24 + 8 unequal charges on the sphere S² with the inverse-cube repulsion 1/r³

32 classical particles lie on the unit sphere in ℝ³: 24 of kind A with charge q = 1 and 8 of kind B with charge q = 4. A pair at chord distance r has the energy qq′ times 1/r³. Enclose the lowest total energy E₀.

Bounds are rounded outwards (lower ones down, upper ones up). Unless stated otherwise, gaps come from the printed bounds, and shares of the gap are rounded so that they add up.

With t = x·y = 1 − r²/2, two unit charges have f(t) = 1/(2 − 2t)^(3/2). The zonal polynomials of S² are P₁ = t, P₂ = (3t² − 1)/2, P₃ = (5t³ − 3t)/2, P₄ = (35t⁴ − 30t² + 3)/8, … By the addition theorem, Σ_ij z_i z_j P_k(t_ij) ≥ 0 for any weights z.

First take z = q. Then any h = Σ c_k P_k ≤ f with c₁, c₂, … ≥ 0 gives E₀ ≥ [3136c₀ − 152h(1)]/2, as Σq = 56 and Σq² = 152. That is the Delsarte–Yudin problem for M = 392/19 ≈ 20.632 equal particles. If their low multipoles vanished, a particle's partners would have Σ t^j = M⟨t^j⟩ − 1, with the uniform average ⟨t^j⟩, that is −1, 5.8772, −1, 3.1263, −1, 1.9474, … The best h of degree m touches f at the nodes t of their Gauss or Radau rule, with weights w, and proves 76 Σ w f. The table skips some m, and uses the unrounded t and w.
m | t (w) | f(t) | lower bound
1 | −0.051 (19.63) | 0.3282 | 489
2 | −1 (4.87), 0.262 (14.77) | 0.1250, 0.5574 | 671
3 | −0.605 (9.65), 0.485 (9.98) | 0.1739, 0.9559 | 852
4 | −1 (2.11), −0.345 (9.79), 0.581 (7.73) | 0.1250, 0.2268, 1.301 | 952
5 | −0.799 (5.12), −0.101 (8.38), 0.642 (6.13) | 0.1465, 0.3062, 1.648 | 1020
7 | −0.954 (1.6), −0.605 (5.47), 0.030 (7.12), 0.665 (5.44) | 0.1294, 0.1738, 0.3703, 1.825 | 1043

A single h touches f at the same t for all pairs, whatever their charges. Instead give pairs of the kinds a and b their own h_ab = c_ab + Σ G_k[a, b] P_k ≤ f. If the matrices G_k are positive semidefinite, each multipole term T_k = ½ Σ_ij q_i q_j G_k[a_i, a_j] P_k(t_ij) is nonnegative, and E is a constant plus Σ_pairs qq′(f − h_ab) + Σ T_k. A certificate of degree 4, checked in interval arithmetic, is
h_AA = 0.9079 + 1.996 P₁ + 1.982 P₂ + 1.555 P₃ + 0.786 P₄
h_AB = 0.8629 + 1.629 P₁ + 1.461 P₂ + 0.958 P₃ + 0.388 P₄
h_BB = 0.7829 + 1.33 P₁ + 1.077 P₂ + 0.597 P₃ + 0.192 P₄
The G_k pass an exact positivity test, with determinants 0.0010, 9.3×10⁻⁵, 0.011, 0.00037. The constant is qq′c_ab for each pair, less ½q² Σ_k G_k[a, a] for each particle:
E₀ ≥ 276 × 0.9079 + 768 × 0.8629 + 448 × 0.7829 − 12 × 6.319 − 64 × 3.196 = 983.6548.

Semidefinite programs give the best certificates. The middle columns are the dual optimum's nearest shell with at least 0.05 partners, as t (partners), and are uncertified.
degree | A around A | A around B | B around B | lower bound | seconds
1 | 0.01 (23) | −0.044 (24) | −0.1 (7) | 490 | 0.07
2 | 0.343 (16.38) | 0.271 (18.88) | 0.191 (5.04) | 676 | 0.1
4 | 0.687 (9.58) | 0.592 (8.63) | 0.475 (3.24) | 985 | 0.2
7 | 0.828 (4.02) | 0.705 (6.85) | 0.509 (1.93) | 1165.9 | 0.3
10 | 0.835 (2.93) | 0.734 (6.87) | 0.57 (0.42) | 1191.21 | 0.5
16 | 0.835 (2.83) | 0.737 (6.91) | 0.56 (0.21) | 1192.75 | 0.9
24 | 0.835 (2.83) | 0.737 (6.91) | 0.554 (0.21) | 1192.78 | 1.6

The best of 800 numerical descents (point group C1) has its nearest pairs in these ranges (up to four in a row).
pairs | t (partners) | energy of all such pairs
A around A | 0.86 to 0.79 (3.33), 0.63 to 0.34 (4.08), 0.23 to −0.55 (10.58), −0.63 to −0.99 (5) | 318.65
A around B | 0.77 to 0.69 (5.5), 0.41 to 0.21 (5.75), 0.15 (0.13), −0.002 to −0.75 (9.38) | 666.53
B around B | 0.59 to 0.54 (1.5), 0.26 (0.25), 0.19 to 0.13 (1.25), −0.26 to −0.4 (2.5) | 215.77
So 1192.78 ≤ E₀ ≤ 1200.95. Relative to the upper bound, the gap is 13% with a single h of degree 7, and with matrices 59% at degree 1, 44% at 2, 18% at 4, 2.9% at 7, 0.81% at 10, 0.68% at 16 and 0.68% at 24.

From unrounded values, the last gap comes from f − h on AA pairs (18%), T₃ (16%), T₂ (11%), f − h on AB pairs (11%) and other terms, each no larger (44% in all). In the degree-24 certificate, the top eigenvectors of G₁, G₂, …, times the charges, weight a B 2.75, 2.42, 2.05, 1.66, 1.23, 0.77, 0.26, −0.31 times as much as an A, against the charge ratio 4.